A ground-state bootstrap for a spin-½ chain with XXZ, ZXX, YZY and XX terms

Each site n ∈ ℤ has a spin ½, with Pauli matrices Xₙ, Yₙ, Zₙ, and

H = Σₙ [XₙXₙ₊₁Zₙ₊₂ + ZₙXₙ₊₁Xₙ₊₂ + 0.75 YₙZₙ₊₁Yₙ₊₂ − 0.5 XₙXₙ₊₁].

Without a trial state, bound ⟨ZₙXₙ₊₁Xₙ₊₂⟩ and the energy per site, e, in every translation-invariant ground state.

Bounds are rounded outwards (lower ones down, upper ones up). Widths and percentages come from the printed bounds.

A ground state is stationary and no local operator A can lower its energy, so ⟨[H, A]⟩ = 0 and ⟨A†[H, A]⟩ ≥ 0. Here

[H, Xₙ] = 2i(Xₙ₋₂Xₙ₋₁Yₙ − 0.75Yₙ₋₂Zₙ₋₁Zₙ + 0.75Yₙ₋₁YₙYₙ₊₁ + YₙXₙ₊₁Xₙ₊₂ − 0.75ZₙZₙ₊₁Yₙ₊₂),
[H, Yₙ] = 2i(−0.5Xₙ₋₁Zₙ − 0.5ZₙXₙ₊₁ − Xₙ₋₂Xₙ₋₁Xₙ + Zₙ₋₂Xₙ₋₁Zₙ + Xₙ₋₁ZₙZₙ₊₁ − 0.75Yₙ₋₁XₙYₙ₊₁ + Zₙ₋₁ZₙXₙ₊₁ − XₙXₙ₊₁Xₙ₊₂ + ZₙXₙ₊₁Zₙ₊₂),
[H, Zₙ] = 2i(0.5Xₙ₋₁Yₙ + 0.5YₙXₙ₊₁ + 0.75Yₙ₋₂Zₙ₋₁Xₙ − Zₙ₋₂Xₙ₋₁Yₙ − Xₙ₋₁YₙZₙ₊₁ − Zₙ₋₁YₙXₙ₊₁ + 0.75XₙZₙ₊₁Yₙ₊₂ − YₙXₙ₊₁Zₙ₊₂).

A semidefinite program over locally translation-invariant density matrices on four spins gives only ⟨ZₙXₙ₊₁Xₙ₊₂⟩ ≤ 0.708. Each line adds one equation, or the real part of one inequality, rescaled and with its strings translated to the origin. It was picked for its gain and brevity, from up to 12 violated ones tried at that step. Its value at the previous optimum and the program's new bound follow.
- A = Z₁Y₂: ⟨4X₁X₂ − 4X₁X₂Z₃ − 3Y₁Z₂Y₃ − 12Z₁X₂X₃⟩ ≥ 0 (was −8.49), and now ⟨ZₙXₙ₊₁Xₙ₊₂⟩ ≤ 0.404.
- A = Z₁X₂ − 3iZ₁Y₂: ⟨8X₁X₂ − 14X₁X₂Z₃ − 18Y₁Z₂Y₃ − 60Z₁X₂X₃ − 9Y₁Z₂Y₃Z₄ − 12Z₁X₂X₃Z₄⟩ ≥ 0 (was −8.90), and now ⟨ZₙXₙ₊₁Xₙ₊₂⟩ ≤ 0.377.
- A = Y₁X₂: ⟨2Z₁ − 3Y₁Y₂ − 4Z₁Z₂ + 4X₁X₃ − 4Z₁Z₃ + 2X₁Z₂X₃ + 4X₁X₂X₃X₄ − 4Y₁Y₂X₃X₄ + 3Y₁Z₂Z₃Y₄ − 4Z₁X₂Z₃X₄⟩ = 0 (was 1.39), and now ⟨ZₙXₙ₊₁Xₙ₊₂⟩ ≤ 0.370.
- A = Y₁Z₂ − 3Z₁Y₂: ⟨20X₁X₂ − 12X₁X₃ − 24X₁X₂Z₃ − 15Y₁Z₂Y₃ − 56Z₁X₂X₃ + 12Z₁X₂X₄ + 12X₁X₃Z₄⟩ ≥ 0 (was −5.31), and now ⟨ZₙXₙ₊₁Xₙ₊₂⟩ ≤ 0.367.

Starting afresh from e ≤ 1.792:
- A = 2Z₂ − iX₁Y₂: ⟨16Z₁ + 10X₁X₂ − 4X₁X₃ − 24X₁X₂Z₃ + 6Y₁Y₂Z₃ − 15Y₁Z₂Y₃ − 20Z₁X₂X₃ + 8X₁X₃Z₄⟩ ≥ 4 (was −50.43), and now e ≤ 0.532.
- A = Y₁Y₂ − Z₁Z₂: ⟨4X₁X₂ + 4X₁X₃ − 8X₁X₂Z₃ − 3Y₁Y₂Z₃ − 9Y₁Z₂Y₃ − 8Z₁X₂X₃ − 3Z₁Y₂Y₃ − 4Z₁X₂X₄ − 4X₁X₃Z₄⟩ ≥ 0 (was −9.62), and now e ≤ 0.329.
- A = Y₁ − 3Y₂: ⟨20X₁X₂ + 6Z₁Z₂ − 60X₁X₂Z₃ + 24X₁Z₂X₃ − 15Y₁Z₂Y₃ − 60Z₁X₂X₃ − 24Z₁Z₂Z₃⟩ ≥ 0 (was −39.34), and now e ≤ 0.220.
No short condition was found that clearly improves ⟨ZₙXₙ₊₁Xₙ₊₂⟩ ≥ −0.708.

The state may be averaged over complex conjugation and over the Pauli strings that commute with H, which settles many equations. With the remaining ones that fit the window (for single strings A within it), and the inequalities of all A on k adjacent spins, the bounds are as follows. Widths are those of e, relative to the estimate |e| ≈ 1.38869 from the trial state below.

spins | k | equations | ⟨ZₙXₙ₊₁Xₙ₊₂⟩ | e | width / |e| | time
3 | 1 | 0 | −1 to 0.862 | −2.251 to 0.001 | 162% | 0.06 s
4 | 2 | 2 | −0.708 to 0.353 | −1.684 to 0.001 | 121% | 0.07 s
5 | 3 | 10 | −0.574 to 0.028 | −1.493 to −0.476 | 73% | 0.5 s
6 | 3 | 44 | −0.559 to 0.009 | −1.4459 to −0.484 | 69% | 6 s

A matrix-product state of bond dimension 32 has ⟨ZₙXₙ₊₁Xₙ₊₂⟩ = −0.4288 and proves e ≤ −1.38869. On six spins:

conditions | ⟨ZₙXₙ₊₁Xₙ₊₂⟩
equations only | −0.565 to 0.566
equations, k = 1 | −0.565 to 0.534
equations, k = 2 | −0.565 to 0.260
equations, k = 3 | −0.559 to 0.009
e ≤ −1.38869 only | −0.524 to −0.323
equations, k = 3, e ≤ −1.38869 | −0.485 to −0.385

The interval from commutators, of width 0.568, is 2.8 times wider than the one from the trial energy, of width 0.201. On six spins positivity alone gives e ≥ −1.4639, and commutators raise that to −1.4459, closing about 24% of its gap to −1.38869. Without a trial state, the best bounds are −0.559 ≤ ⟨ZₙXₙ₊₁Xₙ₊₂⟩ ≤ 0.009 and −1.4459 ≤ e ≤ −0.484. They come from the first table's row for six spins. The programs' certificates are not printed.